Orientation of ¹³³Cs¹⁹⁷Au in 0.6 kV/cm and 3 GW/cm²

Treat ¹³³Cs¹⁹⁷Au as a rigid linear rotor with B = 0.6357 GHz. A static field of 0.6 kV/cm acts on its dipole of 10.08 D, and a nonresonant laser of 3 GW/cm², polarized along that field, acts on its polarizability anisotropy of 10 Å³ (B3LYP/def2-TZVPPD). The coupling is 0.5034 GHz per D·kV/cm and 0.3163 GHz per Å³·GW/cm². In units of B, rounded, with constants dropped and nuclear spin ignored,

H = J² − 4.79 cos θ − 14.9 cos²θ,

where θ is the angle between axis and field. The angular momentum J has projection M = 0 on the field. Bound the lowest energy E in this sector, and its ⟨cos θ⟩. All claims are about this model, not about experiment.

Bounds, including derived ones and the tabulated min U and max U, are rounded outwards (lower ones down, upper ones up). Slacks come from the printed numbers.

Put c = cos θ and write the state's θ dependence as f(c). Then H takes f to −(1 − c²)f″ + 2cf′ + (−4.79c − 14.9c²)f. Dropping the derivatives gives E ≥ −19.69, from c = 1. The field-free state f = 1 has ⟨c⟩ = 0 and ⟨c²⟩ = 1/3, so E ≤ −4.966.

For f = exp(∫W dc) the local energy is

U = −4.79c − 14.9c² + 2cW − (1 − c²)(W′ + W²),

and Barta's inequalities put E between its least and greatest values on [−1, 1]. The least is concave in W, so finding a good polynomial W is a convex problem.

W = 2.4 gives U = −5.76 + 0.01c − 9.14c², with minima −14.91 at c = −1 and −14.89 at c = 1.

W = 2.45 + 1.2c gives U = −7.2025 − 5.77c − 6.7375c² + 5.88c³ + 1.44c⁴, with minima −12.610 at c = −1 and −12.627 at c = 0.88.

W = 3 + 1.253c − 0.605c² gives U ≈ −10.253 − 5.098c − 0.08101c² + 6.61413c³ − 2.42602c⁴ − 1.51613c⁵ + 0.36603c⁶, with minima −12.3940 at c = −1, −12.3941 at c = 0.76 and −12.3940 at c = 1.

In the table, Ritz's upper bound uses a polynomial f of one degree more than W. Degree 25 gives E ≤ −12.36115355, which is 7.40 below the field-free state's energy. Slack is the distance from min U up to that bound, relative to 7.40. The moments are those of the dual optimum, an uncertified distribution on the lowest points of U.

degree of W | min U | slack | max U | Ritz | ⟨c⟩ | ⟨c²⟩ | time
0 | −15.0 | 36% | −5.7 | −8.8 | 0.000 | 1.000 | 30 ms
1 | −12.63 | 3.6% | −6.2 | −11.2 | 0.767 | 0.781 | 40 ms
2 | −12.395 | 0.46% | −8.6 | −12.10 | 0.850 | 0.764 | 60 ms
3 | −12.3655 | 0.059% | −10.2 | −12.319 | 0.860 | 0.763 | 90 ms
5 | −12.36131 | 0.0021% | −11.84 | −12.36075 | 0.862 | 0.763 | 200 ms
7 | −12.3611594 | 7.9×10⁻⁵% | −12.07 | −12.3611522 | 0.862 | 0.763 | 300 ms

The state of degree 25 has ⟨c⟩ = 0.862 and ⟨c²⟩ = 0.763. Altogether −12.3611594 ≤ E ≤ −12.36115355, or about −7.858 GHz for ¹³³Cs¹⁹⁷Au. Barta's lower bound is closer than Ritz's upper one at degree 0, 1, 2, 3 and 5. The constant W = 4.79/2 would make U flat, and the bound exact, if the cos²θ coupling were W² ≈ 5.74 in place of 14.9.

E is concave in the coupling x = 4.79 of cos θ, with slope −⟨cos θ⟩. Lower bounds on either side (each from its own W), with the Ritz bound at x (rounded up), therefore enclose the slope. W of degree 0 gives E ≥ −15 at x = −5.21 and E ≥ −22 at 14.79, so (−15 + 12)/10 ≤ ⟨cos θ⟩ ≤ (−12 + 22)/10, or −0.3 ≤ ⟨cos θ⟩ ≤ 1.0 (one side is trivial). W of degree 1 gives E ≥ −10.37 at x = 1.79 and E ≥ −14.97 at 7.79, so (−10.37 + 12.36)/3 ≤ ⟨cos θ⟩ ≤ (−12.36 + 14.97)/3, or 0.66 ≤ ⟨cos θ⟩ ≤ 0.87. W of degree 7 gives E ≥ −12.274962 at x = 4.69 and E ≥ −12.44739 at 4.89, so (−12.274962 + 12.361153)/0.1 ≤ ⟨cos θ⟩ ≤ (−12.361153 + 12.44739)/0.1, or 0.86191 ≤ ⟨cos θ⟩ ≤ 0.86237. The mean dipole of ¹³³Cs¹⁹⁷Au along the field is between 8.6880 and 8.6927 D.

Gaps and ratios use the printed bounds unless stated. Intermediate decimals and uncertified values are each rounded from full precision. The final lower bound is the table's at degree 7.